Pairing of 23 active electrons in Hückel levels of a truncated icosahedron: quasi-spin bounds

Above a frozen core, the model keeps four levels (g_u, g_g+h_g, h_u, t_1u) at ε = 0, 0.56, 0.94, 1.7 (in model units), with room for 4, 9, 5, 3 time-reversed pairs. Of the 23 electrons, one in h_u stays unpaired (seniority 1), and its fixed energy 0.94 is left out. With p_j pairs in level j, and S₊ = Σ S_j₊ creating a pair in any state,
H = 1.12 p₂ + 1.88 p₃ + 3.4 p₄ − G S₊S₋, G = 0.15.
Bound the lowest energy E in this sector.

Bounds are rounded outwards (lower ones down, upper ones up), and the terms that go into them to the safe side. Gaps come from the printed numbers, unless stated otherwise.

Blocking leaves Ω = 4, 9, 4, 3 places for 11 pairs. The levels are quasi-spins 2, 9/2, 2, 3/2, with S_j₊S_j₋ = p_j(Ω_j − p_j + 1). The Fermi sea p = (4, 7, 0, 0) gives E ≤ 7.84 − 0.15·(4·1 + 7·3) = 4.09. The total quasi-spin is ≤ 10, so its Casimir gives S₊S₋ ≤ 11·10 = 110 and E ≥ 7.84 − 0.15·110 = −8.66. The state φ that attains 110 fills each level to 11/20, and has energy (11/20)·27.8 − 16.5 ≤ −1.21.

Pair vibrations (RPA). Close the lowest two levels, with 13 pairs and energy 10.08. Let b = S_j₋/√Ω_j above and S_j₊/√Ω_j below. Then b†b is at most the number of excitations and [b, b†] ≤ 1, so Bogoliubov's sum of squares for true bosons, if stable, still bounds H from below. Give the bosons the coupling 0.026, and bound the other 0.124 of G by the Casimir. The modes solve
4/z + 9/(z − 1.12) + 4/(1.88 − z) + 3/(3.4 − z) = 1/0.026.
At z = 1.5 the left side is at most 2.667 + 23.685 + 10.527 + 1.579 < 1/0.026, so this chemical potential is stable, and the roots below that are ≤ 0.091 and 1.5. Their shifts from the closed levels give the zero-point energy, and the two missing pairs count at the chemical potential, so E ≥ 10.08 − 2·1.5 − (0.091 − 0) − (1.5 − 1.12) − 0.124·110 ≥ −7.04.

Schur complement. The state φ draws 11 of 20 places without replacement, so its energy variance is (11·9/19)·[60.1072/20 − (27.8/20)²] ≤ 5.593. Orthogonal to φ the quasi-spin is ≤ 9, so S₊S₋ ≤ 10·9 and H ≥ 7.84 − 0.15·90 = −5.66. The lower root of (−1.21 − E)(−5.66 − E) = 5.593 gives E ≥ −6.69.

Two-level pieces. Write H as a sum of three pieces, each with one step of the spectrum and a share of G, so that E is at least the sum of their minima. With q pairs above level k, a piece is tridiagonal in q, for two quasi-spins that Perron–Frobenius makes maximal.
k | piece | quasi-spins | q | lowest ≥
1 | 1.12 q − 0.0435 S₊S₋ | 2, 8 | 7 to 11 | 4.123
2 | 0.76 q − 0.0495 S₊S₋ | 13/2, 7/2 | 0 to 7 | −3.219
3 | 1.52 q − 0.057 S₊S₋ | 17/2, 3/2 | 0 to 3 | −4.936
Piece 1 has diagonal (4.621, 5.567, 6.687, 7.981, 9.449) and off-diagonal −0.0435·(√288, √432, √420, √264). Shifted by −4.123, its pivots are 0.498, 0.350, 0.226, 0.347, 3.9 > 0.
Piece 2 has diagonal (−1.6335, −1.5665, −1.3015, −0.8385, −0.1775, 0.6815, 1.7385, 2.9935) and off-diagonal −0.0495·(√231, √480, √675, √768, √735, 24, √315). Shifted by 3.219, its pivots are 1.59, 1.30, 1.01, 0.742, 0.507, 0.347, 0.886, 5.3 > 0.
Piece 3 has diagonal (−4.389, −3.211, −1.805, −0.171) and off-diagonal −0.057·(√231, √320, √243). Shifted by 4.936, its pivots are 0.547, 0.353, 0.185, 0.50 > 0.
Summing all three, E ≥ −4.04.

Barta. No off-diagonal element of H is positive, so E is at least the least local energy Hψ/ψ of any ψ > 0. With the amplitude Π x_j^p_j on each placement of the 11 pairs, Hψ/ψ = Σ 2ε_j p_j − G[11 + (Σ p_j/x_j)(Σ (Ω_j − p_j) x_j)]. For x = 1, 0.745, 0.556, 0.367, the five lowest of the 96 fillings p and the highest are
(4, 3, 4, 0): 10.88 − 0.15·(11 + 15.2211·5.571) ≥ −3.490
(4, 7, 0, 0): 7.84 − 0.15·(11 + 13.396·4.815) ≥ −3.486
(0, 4, 4, 3): 22.2 − 0.15·(11 + 20.7378·7.725) ≥ −3.480
(4, 4, 3, 0): 10.12 − 0.15·(11 + 14.7649·5.382) ≥ −3.450
(4, 6, 1, 0): 8.6 − 0.15·(11 + 13.8523·5.004) ≥ −3.448
(0, 9, 0, 2): 16.88 − 0.15·(11 + 17.5302·6.591) ≥ −2.102
So E ≥ −3.490.

The projected BCS state (S₁₊ + 0.7 S₂₊ + 0.53 S₃₊ + 0.32 S₄₊)¹¹|blocked⟩/11! has a squared norm of about 23.8, the t¹¹ coefficient of (1 + t)⁴ (1 + 0.49 t)⁹ (1 + 0.2809 t)⁴ (1 + 0.1024 t)³. It has ⟨p⟩ ≈ 3.05, 5.44, 1.83, 0.679 and, from unrounded values, Σ 2ε_j⟨p_j⟩ ≤ 11.84181 and ⟨S₊S₋⟩ ≥ 98.95921, so E ≤ 11.84181 − 0.15·98.95921 ≤ −3.0020. Barta's least and greatest local energies Hψ/ψ for a converged ψ > 0 (96 components, 20 ms) give −3.0043 ≤ E ≤ −3.0042, with ⟨p⟩ ≈ 3.06, 5.41, 1.84, 0.692. That upper bound is a gain of 7.0942 on the sea, of which this projected state misses 0.031%.

The column G = 0.15 gives the gap from each lower bound above to −3.0042, as a share of that gain. The other two use their own gains, and retuned, unrounded bounds.
method | G = 0.0375 | G = 0.15 | G = 0.6 | time
Casimir | 612% | 80% | 16% | <1 ms
bosons | 248% | 57% | 12% | 90 ms
Schur | 612% | 52% | 1.2% | <1 ms
two-level pieces | 155% | 15% | 0.74% | 20 ms
Barta | 73% | 6.8% | 0.38% | 50 ms